Temple's bound with a proved gap for a C₈H₈ hydrocarbon with one pentagon in the Hubbard model

The molecule is C₈H₈, with the SMILES C=C1C=CC(=C)C1=C. Its eight carbons, numbered in that order, have one π orbital each, and the eight bonds are 1–2–3–4–5–6, 7–8, 2–7 and 5–7. The Hamiltonian is H = −t Σ hᵢⱼ + U Σ nᵢ↑nᵢ↓, where hᵢⱼ = Σσ (c†ᵢσ cⱼσ + h.c.) hops along a bond. Here t = 1 and U = 0.5, so energies are in units of t.

With eight π electrons and total spin 0, this finite lattice model has 1,764 multiplets, with energies E₀ ≤ E₁ ≤ …. We bound E₀ from both sides, using only products of the Hamiltonian with vectors.

Bounds are rounded outwards: lower ones (including Temple's ρ) down, and upper ones (the mean energies) up. Differences and percentages come from the printed numbers.

Temple's inequality says that a state with mean energy m and variance σ² gives E₀ ≥ m − σ²/(ρ − m), provided that m < ρ ≤ E₁. It follows from ⟨(H − E₀)(H − ρ)⟩ ≥ 0. A Ritz value for E₁ is an upper bound, so it can't serve as ρ. But the repulsion is positive, so no level Eⱼ falls as U grows, and at U = 0 all are known. The Hückel levels are −2.2904, −1.2470, −1, −0.3620, 0.4450, 0.5828, 1.8019 and 2.0696. Listing their occupations from the lowest up, the free singlets begin:

level | occupations | energy
E₀ | 2222 | −9.7988
E₁ | 22211 | −8.9918
E₂ | 222101 | −8.8540
E₃ | 22121 | −8.3538
E₄ | 221201 | −8.2160
E₅ | 22202 | −8.1848

The free E₁ gives ρ = −8.992, but at U = 0.5 the best trial state has m = −8.8437523, which is above it. So start from E₃ ≥ −8.354 and raise U in steps, with the start and the steps planned from the numerical low spectrum up to the final U. Eⱼ ≥ x means that at most j levels lie below x, so finding i of them in a window under x leaves at most j − i below the window, there and at all larger U. Residuals verify each value to 10⁻⁴ (<0.01 s in all, without the planning).

U | known | eigenvalues found below that | conclusion
0.2 | E₃ ≥ −8.354 | −8.4282 | E₂ ≥ −8.429
0.25 | E₂ ≥ −8.429 | −8.4548 | E₁ ≥ −8.455

So ρ = −8.455 is valid at U = 0.5, whereas such a chain from E₂ is estimated to end near −8.88. The trial states are Lanczos vectors grown from the free ground singlet, which has Σ⟨nᵢ↑nᵢ↓⟩ = 2×0.2342 + 2×0.2584 + 2×0.2620 + 0.2590 + 0.2330 = 2.0012, and so m ≈ −9.7988 + 0.5×2.0012. The tridiagonal matrix begins with −8.80, −3.87, −3.34, −1.70, 0.71 on its diagonal and 0.43, 1.96, 2.53, 3.53 beside it. Lehmann's bound is Temple's for the vector of the same Krylov space that makes it highest. Widths are shares of the 0.0458 that m gains in all.

Lanczos steps | m ≥ E₀ | σ² | ρ − m | Temple | width | Lehmann | width
0 | −8.798 | 0.187 | 0.343 | −9.35 | 1205% | −9.35 | 1205%
1 | −8.8357 | 0.0288 | 0.3807 | −8.912 | 167% | −8.901 | 143%
2 | −8.841 | 0.00818 | 0.386 | −8.863 | 48% | −8.858 | 37%
3 | −8.84318 | 0.00302 | 0.38818 | −8.8510 | 17% | −8.8482 | 11%
4 | −8.84359 | 0.000783 | 0.38859 | −8.8457 | 4.6% | −8.8450 | 3.1%
6 | −8.843739 | 0.000077 | 0.388739 | −8.84394 | 0.44% | −8.84388 | 0.31%
8 | −8.8437523 | 0.0000073 | 0.3887523 | −8.843772 | 0.043% | −8.843766 | 0.030%

Taking E₀ ≈ −8.8437523, after one step the upper bound is off by 0.0081 and Temple's by 0.068. The inequality allows the admixed states to sit at ρ, 0.389 above E₀, while their typical excitation energy σ²/(m − E₀) is 0.0288/0.0081 ≈ 3.6. The numerical E₁ ≈ −7.938 in place of ρ would narrow Temple's last bracket by a factor of 2.33. Temple's last bound is −8.843772, and Lehmann's best gives −8.843766 ≤ E₀ ≤ −8.8437523. This singlet is nondegenerate, with the next at least 0.3887523 higher.